Relaxation of a shock in a biased exclusion process with up to 2 particles a site

A particle hops from a site with a to a neighbour with b at rate u(a)v(b) times 25/26 to the right and 1/26 to the left, where u(1…2) = 3, 1 and v(0…1) = 1, 4. Detailed balance makes minus the generator similar to a symmetric H = Σhᵢ on the infinite chain. Bound Δ, the infimum of its positive spectrum over finite changes to the empty chain, the full chain and the kink that is empty on the left and full on the right.

All bounds are rounded outwards (lower ones down, upper ones up). The percentage width comes from the printed bounds, as does the percentage after “at least”, which is rounded down.

By occupations, minus the generator has these nonzero blocks on one bond:
01 10: [[3,−3], [−75,75]]/26, eigenvalues 0, 3
02 11 20: [[1,−1,0], [−300,312,−12], [0,−25,25]]/26, characteristic polynomial x(676x² − 8788x + 7537), eigenvalues 0, 0.923, 12.1
12 21: [[2,−2], [−50,50]]/13, eigenvalues 0, 4
The largest eigenvalue of any block is at most 121/10. The slowest blocks on two bonds are
001 010 100: [[3,−3,0], [−75,78,−3], [0,−75,75]]/26, eigenvalues 0, 63/26, 93/26
002 011 020 101 110 200: [[1,−1,0,0,0,0], [−300,315,−12,−3,0,0], [0,−25,26,0,−1,0], [0,−75,0,78,−3,0], [0,0,−300,−75,387,−12], [0,0,0,0,−25,25]]/26, eigenvalues 0, 0.897, 0.961, 2.94, 12.2, …
012 021 102 111 120 201 210: [[7,−4,−3,0,0,0,0], [−100,101,0,−1,0,0,0], [−75,0,76,−1,0,0,0], [0,−300,−300,624,−12,−12,0], [0,0,0,−25,29,0,−4], [0,0,0,−25,0,28,−3], [0,0,0,0,−100,−75,175]]/26, eigenvalues 0, 0.902, 1.09, 3.01, 4.03, …
022 112 121 202 211 220: [[1,−1,0,0,0,0], [−300,316,−4,−12,0,0], [0,−100,104,0,−4,0], [0,−25,0,26,−1,0], [0,0,−100,−300,412,−12], [0,0,0,0,−25,25]]/26, eigenvalues 0, 0.900, 0.961, 3.88, 12.3, …
122 212 221: [[2,−2,0], [−50,52,−2], [0,−50,50]]/13, eigenvalues 0, 42/13, 62/13

Upper bounds. A lone particle or hole has the band w(1 − (5/13)cos k), with w = 3 or 4, so Δ ≤ 24/13. A kink's sector has exactly one zero mode, so by min–max the second level of any truncation is at least Δ. The configurations …0022…, …001122…, …0010122…, …002022…, …0012122… give [[1,−1,0,0,0], [−300,319,−3,−12,−4], [0,−75,85,0,0], [0,−25,0,27,0], [0,−100,0,0,111]]/26, whose lowest level is about 0.000208 and whose second is at most 1.000. A droplet, a few particles in the empty chain or holes in the full one, has no zero mode, so its first level counts. It is taken up to translation, at k = 0. Keeping more and more configurations:
sector of | configurations kept | Δ ≤ | seconds, including any abandoned larger truncations
…0022… | 5, 19, 147 | 1.000, 0.915, 0.8802 | 0.6
…00122… | 6, 22, 164 | 2.52, 0.920, 0.883 | 0.8
…00200… | 3, 5, 9, 15, 31 | 0.87201, 0.871867, 0.871867, 0.871867, 0.871867 | 0.04
…002100… | 8, 19, 53, 134, 526 | 0.983, 0.978, 0.978, 0.978, 0.978 | 1
…22022… | 3, 5, 9, 15, 31 | 0.8800, 0.8799, 0.8799, 0.8799, 0.8799 | 0.05
…220122… | 8, 19, 53, 134, 526 | 0.988, 0.988, 0.988, 0.988, 0.988 | 1

Lower bounds. Let εₘ be the least nonzero level of m consecutive terms with open ends. Terms more than 1 apart commute, so their products are ≥ 0, and ‖h‖ ≤ 12.1. Squaring the block and adding its translates, as Knabe did, then gives Δ ≥ (mεₘ − 12.1)/(m − 1), which no length below makes positive. More flexibly, a semidefinite program makes Σᵢⱼhᵢhⱼ/(m − |i − j|) − γΣhᵢ/m + Y⊗1 − 1⊗Y ≥ 0 on the block, where Y acts on the excited states of m − 1 terms, within each class of strings that they connect. Over all translates Y cancels and only distant products are missing, so H² ≥ γH and Δ ≥ γ.
m | largest matrix | εₘ ≥ | particles in it | unknowns in Y | γ | seconds
2 | 7 | 0.8965 | 2 | 5 | 0.662 | 0.04
3 | 19 | 0.8865 | 2 | 57 | 0.8698 | 0.07
4 | 51 | 0.8817 | 2 | 513 | 0.87151 | 0.3
5 | 141 | 0.8788 | 4 | 4355 | 0.871831 | 18
6 | 393 | 0.8771 | 4 | – | not run | 0.3

What mattered at m = 4. Each version of that inequality is limited by a worst block state (uncertified), whose products at distance 0, 1, … add up to about the best γ, in units of its energy. With Y = 0 it has 13, 37, 37, 13% of its energy on successive terms, whereas Y forces equal shares.
version | % of its energy in the leading parts of h, by particles n on the bond | products by distance | γ
Y = 0 | n = 2: 97, n = 3: 3 | 1.102, −0.281, 0.0001, ≈0 | 0.820
no products beyond distance 1 | n = 2: 98, n = 3: 1, n = 1: 1 | 1.064, −0.230 | 0.834
full | n = 2: 97, n = 1: 3 | 1.037, −0.166, 0.0002, 0.0001 | 0.87151

So 0.871831 ≤ Δ ≤ 0.871867, a width of 0.0041% of the upper bound. The sector of …00200… therefore has a level at least 52% below the lone particle's and hole's bands.